Be₄He¹⁷⁺ as a centred tetrahedron: a two-sided bound from Temple's inequality, with the next level bounded by Sturmians

An electron moves around these fixed nuclei, with positions (x, y, z) in bohr:
  1: charge 2 at (0, 0, 0)
  2: charge 4 at (0.229, 0, 0.162)
  3: charge 4 at (0, 0.229, −0.162)
  4: charge 4 at (0, −0.229, −0.162)
  5: charge 4 at (−0.229, 0, 0.162)
E is the ground-state energy. In atomic units, without the constant repulsion between the nuclei, H = −∇²/2 + V, where V is the sum over the nuclei of −(charge)/(distance from the nucleus). Write Δ for ∇².
A variational calculation with many Gaussians gives E ≈ −48.987 (computed). It guides the search, but the proof does not rely on it. The task is to bound E from both sides, without a basis set. Proved bounds are rounded outwards at each step, and the window comes from the printed bounds.

Let E₁ be the next level among states that are even in x and y, as the lowest one is. On these states (H − E)(H − E₁) ≥ 0, as no level lies between. For a trial state with mean ⟨H⟩ < E₁ and variance σ² = ⟨H²⟩ − ⟨H⟩², that gives
  ⟨H⟩ − σ²/(E₁ − ⟨H⟩) ≤ E ≤ ⟨H⟩ (Temple's inequality).
E₁ may be replaced by a proved lower bound that is still above ⟨H⟩, but not by a variational estimate, which is too high. So first bound E₁ from below.

Let T = (k² − ∇²)/2. By the Birman–Schwinger principle, H has as many levels below −k²/2 as −kT⁻¹V has eigenvalues above k. For one nucleus of charge Z, that operator's eigenvalues are Z/n, and its eigenfunctions are the Sturmians of shell n, which are hydrogen-like orbitals that all have the exponent k. Keep the shells n ≤ N on each nucleus, and raise its other eigenvalues to Z/(N + 1). In the inner product ⟨f|T|g⟩, that gives
  −kT⁻¹V ≤ C + F,
where the number C is the sum of Z/(N + 1) over the nuclei, and F is the sum of Z(1/n − 1/(N + 1)) times the projection on each shell that is kept. F has finite rank, so its eigenvalues are those of a small matrix of the Sturmians' overlaps. These are polynomials times exponentials, such as (1 + kR) exp(−kR) for two 1s Sturmians a distance R apart. If C plus F's second largest eigenvalue on these states is at most k, then E₁ ≥ −k²/2. Each step tries one more shell on each group of nuclei, up to N = 3, and keeps the best if it gains enough. Here are the smallest such k, rounded up, as shells are added, where N is listed for the groups of nuclei {1} and {2, 3, 4, 5}:
  N | size of the matrix | C | k | F's two largest eigenvalues | −k²/2, rounded down
  1, 1 | 3 | 9.000 | 11 | 2.430, 1.922 | −60.5
  2, 1 | 5 | 8.667 | 10.7 | 2.678, 1.997 | −57.3
  1, 2 | 9 | 6.333 | 8.9 | 4.353, 2.562 | −39.7 (kept)
  2, 2 | 11 | 6.000 | 8.71 | 4.755, 2.700 | −38.0
  1, 3 | 21 | 5.000 | 8.29 | 5.915, 3.284 | −34.4 (kept)
  2, 3 | 23 | 4.667 | 8.17 | 6.306, 3.502 | −33.4 (kept)
One more step, not shown, raises the bound by less than 5% of its distance from the computed E, so it is not kept. At k = 8.17, the condition was verified in interval arithmetic, which proves E₁ ≥ −33.4.

Terms that are alike share a coefficient, and are written as sums:
  Σ is over all the nuclei
  Σ_A is over nucleus 1
  Σ_K is over the pairs (1, 2), (1, 3), (1, 4) and (1, 5), 0.28 apart
Inside a sum, a is the electron's distance from the first nucleus and b from the second. So |∇a| = 1 and Δa = 2/a, and c = ∇a·∇b is the cosine of the angle between the directions to the two nuclei. Also r² = x² + y² + z².

Now take ψ = P, with P a combination of Slater-like functions, so that Hψ = VP − ΔP/2. The variance is the mean square of Hψ/ψ − ⟨H⟩, the deviation of the local energy. The tables of regions show where that is large, but do not steer the search. Each round scans a fixed list of functions, with exponents and constants sized from the variational calculation, skipping any that are nearly combinations of those in use. Of the candidates that do not raise ⟨H⟩ too far, it keeps the one that gives the least σ². The others shown are sampled afterwards, favouring a low σ² or ⟨H⟩ but leaving out near-ties with the one kept. These rounds are only computed, and the last state is then treated rigorously.

Using the computed E, draw an exponent at random near 0.9√(−2E), and round it. Start with equal orbitals on all the nuclei, P = Σ(exp(−9.4a)).
Then ⟨H⟩ ≈ −44.8 and σ² ≈ 1300. Temple's correction is about 1300/11 ≈ 120.

Round 1. The variance comes from these regions:
  region | probability | share of σ² | mean deviation there
  within 0.1 of nucleus 1 | 7% | 25% | 27
  within 0.1 of nucleus 2, 3, 4 or 5 | 17% | 63% | 39
  elsewhere | 76% | 12% | −11
Some of the candidates have these Laplacians:
  f = Σ_A(a exp(−15a)), Δf = Σ_A((2/a − 60 + 225a) exp(−15a)).
  f = exp(−9.4√(0.2 + r²)), Δf = (88.36r²/(0.2 + r²) + 9.4r²/((0.2 + r²)√(0.2 + r²)) − 28.2/√(0.2 + r²)) exp(−9.4√(0.2 + r²)).
  f = Σ_K(b exp(−9.4a)), Δf = Σ_K((2/b − 18.8b/a + 88.36b − 18.8c) exp(−9.4a)).
  f = Σ_A(a exp(−9.4a)), Δf = Σ_A((2/a − 37.6 + 88.36a) exp(−9.4a)).
  f = exp(−9.4√(0.05 + r²)), Δf = (88.36r²/(0.05 + r²) + 9.4r²/((0.05 + r²)√(0.05 + r²)) − 28.2/√(0.05 + r²)) exp(−9.4√(0.05 + r²)).
With the coefficients that minimize σ² for each of the 58 candidates, the results include:
  function | its coefficient | ⟨H⟩ | σ²
  Σ_A(a exp(−15a)) | 13 | −46.17 | 735
  exp(−9.4√(0.2 + r²)) | 140 | −48.83 | 14.6
  Σ_K(b exp(−9.4a)) | 0.33 | −45.45 | 1250
  Σ_A(a exp(−9.4a)) | 14 | −48.55 | 217
  exp(−9.4√(0.05 + r²)) | 24 | −47.99 | 70.9
Keep exp(−9.4√(0.2 + r²)). Rounded, P = Σ(exp(−9.4a)) + 140 exp(−9.4√(0.2 + r²)).
Then ⟨H⟩ ≈ −48.84 and σ² ≈ 15. Temple's correction is about 15/15 ≈ 1.0.

Round 2. The variance comes from these regions:
  region | probability | share of σ² | mean deviation there
  within 0.1 of nucleus 1 | 6% | 16% | 1
  within 0.1 of nucleus 2, 3, 4 or 5 | 7% | 36% | −6
  in between | 86% | 47% | 0.4
  over 0.5 from every nucleus | 1% | 1% | 3.6
Some of the candidates have these Laplacians:
  f = Σ_K(ab exp(−7.5a − 7.5b)), Δf = Σ_K((2a/b + 2b/a − 15a(2 + c) − 15b(2 + c) + 2c + 112.5ab(1 + c)) exp(−7.5a − 7.5b)).
  f = Σ_K(exp(−1.88a − 7.52b)), Δf = Σ_K((−3.76/a − 15.04/b + 3.5344(17 + 8c)) exp(−1.88a − 7.52b)).
  f = Σ_K(exp(−9.4a − 4.7b)), Δf = Σ_K((−18.8/a − 9.4/b + 22.09(5 + 4c)) exp(−9.4a − 4.7b)).
With the coefficients that minimize σ² for each of the 57 candidates, the results include:
  function | its coefficient | ⟨H⟩ | σ²
  Σ_K(ab exp(−7.5a − 7.5b)) | 33 | −48.92 | 8.81
  Σ_K(exp(−1.88a − 7.52b)) | 2.2 | −48.89 | 6.72
  Σ_K(exp(−9.4a − 4.7b)) | −0.20 | −48.82 | 13.2
Keep Σ_K(exp(−1.88a − 7.52b)). Rounded, P = Σ(exp(−9.4a)) + 240 exp(−9.4√(0.2 + r²)) + 2 Σ_K(exp(−1.88a − 7.52b)).
Then ⟨H⟩ ≈ −48.89 and σ² ≈ 6.8. Temple's correction is about 6.8/15 ≈ 0.45.

Round 3. The variance comes from these regions:
  region | probability | share of σ² | mean deviation there
  within 0.1 of nucleus 1 | 5% | 15% | −3.9
  within 0.1 of nucleus 2, 3, 4 or 5 | 8% | 31% | −3
  in between | 86% | 53% | 0.5
  over 0.5 from every nucleus | 1% | 1% | 3.2
Some of the candidates have these Laplacians:
  f = Σ_K(exp(−9.4a)/(1 + b)), Δf = Σ_K((−18.8/(a(1 + b)) + 88.36/(1 + b) − 2/(b(1 + b)²) + 18.8c/(1 + b)² + 2/(1 + b)³) exp(−9.4a)).
  f = Σ_K(exp(−7.52a − 1.88b)), Δf = Σ_K((−15.04/a − 3.76/b + 3.5344(17 + 8c)) exp(−7.52a − 1.88b)).
  f = Σ_K(exp(−4.7a − 4.7b)), Δf = Σ_K((−9.4/a − 9.4/b + 44.18(1 + c)) exp(−4.7a − 4.7b)).
  f = Σ_K(ab exp(−15a − 15b)), Δf = Σ_K((2a/b + 2b/a − 30a(2 + c) − 30b(2 + c) + 2c + 450ab(1 + c)) exp(−15a − 15b)).
With the coefficients that minimize σ² for each of the 56 candidates, the results include:
  function | its coefficient | ⟨H⟩ | σ²
  Σ_K(exp(−9.4a)/(1 + b)) | −0.68 | −48.970 | 1.37
  Σ_K(exp(−7.52a − 1.88b)) | −1.2 | −48.975 | 1.03
  Σ_K(exp(−4.7a − 4.7b)) | −37 | −48.975 | 1.15
  Σ_K(ab exp(−15a − 15b)) | 240 | −48.925 | 5.33
Keep Σ_K(exp(−7.52a − 1.88b)). Rounded, P = Σ(exp(−9.4a)) − 260 exp(−9.4√(0.2 + r²)) − 7.5 Σ_K(exp(−1.88a − 7.52b)) − 1.2 Σ_K(exp(−7.52a − 1.88b)).
Then ⟨H⟩ ≈ −48.975 and σ² ≈ 1.0. Temple's correction is about 1.0/16 ≈ 0.063.

Round 4. The variance comes from these regions:
  region | probability | share of σ² | mean deviation there
  within 0.1 of nucleus 1 | 6% | 2% | −0.05
  within 0.1 of nucleus 2, 3, 4 or 5 | 8% | 36% | −0.6
  in between | 85% | 60% | within ±0.05
  over 0.5 from every nucleus | 1% | 2% | 2.1
Some of the candidates have these Laplacians:
  f = Σ_K(exp(−4.7a − 9.4b)), Δf = Σ_K((−9.4/a − 18.8/b + 22.09(5 + 4c)) exp(−4.7a − 9.4b)).
  f = Σ_K(b² exp(−9.4a)), Δf = Σ_K((6 − 18.8b²/a + 88.36b² − 37.6bc) exp(−9.4a)).
  f = Σ_K(ab exp(−4.7a − 4.7b)), Δf = Σ_K((2a/b + 2b/a − 9.4a(2 + c) − 9.4b(2 + c) + 2c + 44.18ab(1 + c)) exp(−4.7a − 4.7b)).
  f = Σ_K(exp(−15a − 15b)), Δf = Σ_K((−30/a − 30/b + 450 + 450c) exp(−15a − 15b)).
  f = Σ_K(exp(−7.5a − 7.5b)), Δf = Σ_K((−15/a − 15/b + 112.5(1 + c)) exp(−7.5a − 7.5b)).
With the coefficients that minimize σ² for each of the 52 candidates, the results include:
  function | its coefficient | ⟨H⟩ | σ²
  Σ_K(exp(−4.7a − 9.4b)) | 2.0 | −48.9818 | 0.289
  Σ_K(b² exp(−9.4a)) | 1.5 | −48.9762 | 0.998
  Σ_K(ab exp(−4.7a − 4.7b)) | 8.7 | −48.9776 | 0.922
  Σ_K(exp(−15a − 15b)) | 6.5 | −48.9816 | 0.485
  Σ_K(exp(−7.5a − 7.5b)) | 2.6 | −48.9854 | 0.213
Keep Σ_K(exp(−7.5a − 7.5b)). Rounded, P = Σ(exp(−9.4a)) − 90 exp(−9.4√(0.2 + r²)) − 5.1 Σ_K(exp(−1.88a − 7.52b)) − 1.28 Σ_K(exp(−7.52a − 1.88b)) + 2.6 Σ_K(exp(−7.5a − 7.5b)).
Then ⟨H⟩ ≈ −48.985 and σ² ≈ 0.21. Temple's correction is about 0.21/16 ≈ 0.013.
One more round finds a smaller σ², but it is below the search's preset floor on σ², so that state is not kept, and the search stops.

For the last state kept, integration with interval arithmetic on boxes, with separate bounds at the nuclei and far away, gives −48.9866 ≤ ⟨H⟩ ≤ −48.9843 and σ² ≤ 0.215. Temple's correction is at most 0.215/15.5 ≤ 0.0139, which proves −49.0005 ≤ E ≤ −48.9843, a window of 0.016.